The ground-state spin of Fe₈ as a centred wheel with 7 spokes

All 8 sites are Fe³⁺ (s = 5/2). H = Σ J Sᵢ·Sⱼ over 14 bonds (model values, cm⁻¹):
J = 10 on 1–2, 1–7, 1–8, 2–3, 2–8, 3–4, 3–8, 4–5, 4–8, 5–6, 5–8, 6–7, 6–8, 7–8
Without diagonalizing, which total spin from 0 to 20 has the least energy E(S)? M is the total Sᶻ.

Bounds are rounded outwards (lower ones down, upper ones up). Differences and the percentage come from the printed bounds.

Lieb–Mattis fails on the loop 1–2–8–1, with its 3 antiferromagnetic bonds. A best collinear state turns 2, 3, 5, 7 down and frustrates 1–8, 2–3, 4–8, 6–8, for an energy −875 + 2×250 = −375 and |M| = 0.

S(A) sums the spins on the sites A, and a ⊗ b → c gives the sizes of two spins and of their sum. In a coupled state Sᵢ acts as gᵢS(A) (projection theorem), with g = 1 at first. Joining A to B adds the energy K times the product S(A)·S(B), where K = Σ J gᵢgⱼ over the bonds between them:
  Align S(1,3) to 5: g = 1/2.
  S₄ with S₈, 5/2 ⊗ 5/2 → 4: product (20 − 8.75 − 8.75)/2 = 1.25, K = 10, energy 12.5; g scales by 1/2 and 1/2.
  S(1,3) with S₂, 5 ⊗ 5/2 → 5/2: product (8.75 − 30 − 8.75)/2 = −15, K = 2×10×(1/2) = 10, energy −150; g scales by (30 − 15)/8.75 = 12/7 and −5/7.
  S(1,2,3) with S(4,8), 5/2 ⊗ 4 → 3/2: product (3.75 − 8.75 − 20)/2 = −12.5, K = 3×10×(1/2)×(6/7) + 10×(−5/7)×(1/2) = 65/7, energy −1625/14; g scales by (8.75 − 12.5)/3.75 = −1 and 2.
  S(1,2,3,4,8) with S₅, 3/2 ⊗ 5/2 → 1: product (2 − 3.75 − 8.75)/2 = −5.25, K = 2×10 = 20, energy −105; g scales by (3.75 − 5.25)/2 = −3/4 and 7/4.
  S(1…5,8) with S₇, 1 ⊗ 5/2 → 7/2: product (15.75 − 2 − 8.75)/2 = 2.5, K = 10×(9/14) + 10×(−3/4) = −15/14, energy −75/28; g scales by (2 + 2.5)/15.75 = 2/7 and 5/7.
  S(1…5,7,8) with S₆, 7/2 ⊗ 5/2 → 1: product (2 − 15.75 − 8.75)/2 = −11.25, K = 10×(1/2) + 10×(5/7) + 10×(−3/14) = 10, energy −112.5.
So min E ≤ 12.5 − 150 − 1625/14 − 105 − 75/28 − 112.5 = −473.75, with S = 1. A matrix-product state certifies E(1) ≤ −535.21. Any sector with a lower bound above that is out.

Split H − 56M into solvable pieces, whose minima add up to a lower bound. M′ is a piece's own M:
  5 S₁·S₂ − 20M′ is least at 5/2 ⊗ 5/2 → 3: 5×(−2.75) − 20×3 = −73.75; likewise S₁·S₇, S₂·S₃, S₃·S₄, S₄·S₅, S₅·S₆ and S₆·S₇
  2.5 S(1,2,8)² − 8M′ is least at spin 3/2: 2.5×3.75 − 8×(3/2) = −2.625; likewise S(1,7,8)², S(2,3,8)², S(3,4,8)², S(4,5,8)², S(5,6,8)² and S(6,7,8)²
Bonds in several pieces get their full J: 2×5 = 10 on 1–2, 1–8 (and bonds equivalent by symmetry). The pieces' fields total 2×20 + 2×8 = 56 on 1…7; 7×8 = 56 on 8. Subtract the squares' s(s+1) terms, 459.375. The sum is −7×73.75 − 7×2.625 − 459.375 = −994, so at M = S, E(S) ≥ −994 + 56S. That reaches −535.21 at S ≈ 8.19, and excludes S ≥ 9.

A moment bound minimizes ⟨H⟩ requiring only ⟨O†O⟩ ≥ 0 for spin polynomials O of a given degree (at degree 3, scalars and vectors on connected sites), and that S² acts as S(S+1) in the moments used. Optimality adds two facts about a sector's lowest state: ⟨[H, Sᵢ·Sⱼ×Sₖ]⟩ = 0, and ⟨[O, [H, O]]⟩ ≥ 0 for O = Σ c Sᵢ·Sⱼ. Certified bounds on E(S) (costs are for S = 1), with a dash where one wasn't run:
S | multiplets | degree 1 (4 moments, <0.1 s) ≥ | degree 2 (44, <0.1 s) ≥ | + optimality (44, <0.1 s) ≥ | + degree 3 (227, 0.4 s) ≥ | trial ≤
0 | 2666 | −615.59 | −541.23 | −540.67 | −534.52 | −531.50
1 | 7700 | −629.27 | −547.78 | −546.83 | −539.24 | −535.21
2 | 11,900 | −632.40 | −548.45 | −546.80 | −538.17 | −533.39
3 | 14,875 | −629.81 | −543.04 | −540.53 | −531.54 | −526.28
4 | 16,429 | −621.71 | −531.43 | – | – | –
5 | 16,576 | −608.14 | −513.61 | – | – | –
6 | 15,520 | −589.11 | −490.00 | – | – | –
7 | 13,600 | −564.64 | −460.69 | – | – | –
8 | 11,200 | −534.73 | – | – | – | –
The spins not listed are already excluded.

Degree 1 removes S = 8; degree 2 removes S = 4 to 7; optimality removes none; degree 3 removes S = 0 and 3. E(1) is enclosed to 4.03 cm⁻¹ (0.75% of 535.21). The bounds don't decide between S = 1 and 2. The trial energy for S = 2 is 1.82 cm⁻¹ above that for 1, and E(2) is enclosed to 4.78. The collinear 0 is ruled out.

Uncertified mean ⟨Sᶻᵢ⟩ at M = S = 1 in the last relaxation (trial state in brackets): 0.32 (0.32) on {1…7}, −1.24 (−1.25) on {8}. Over all sites they add up to M, apart from rounding.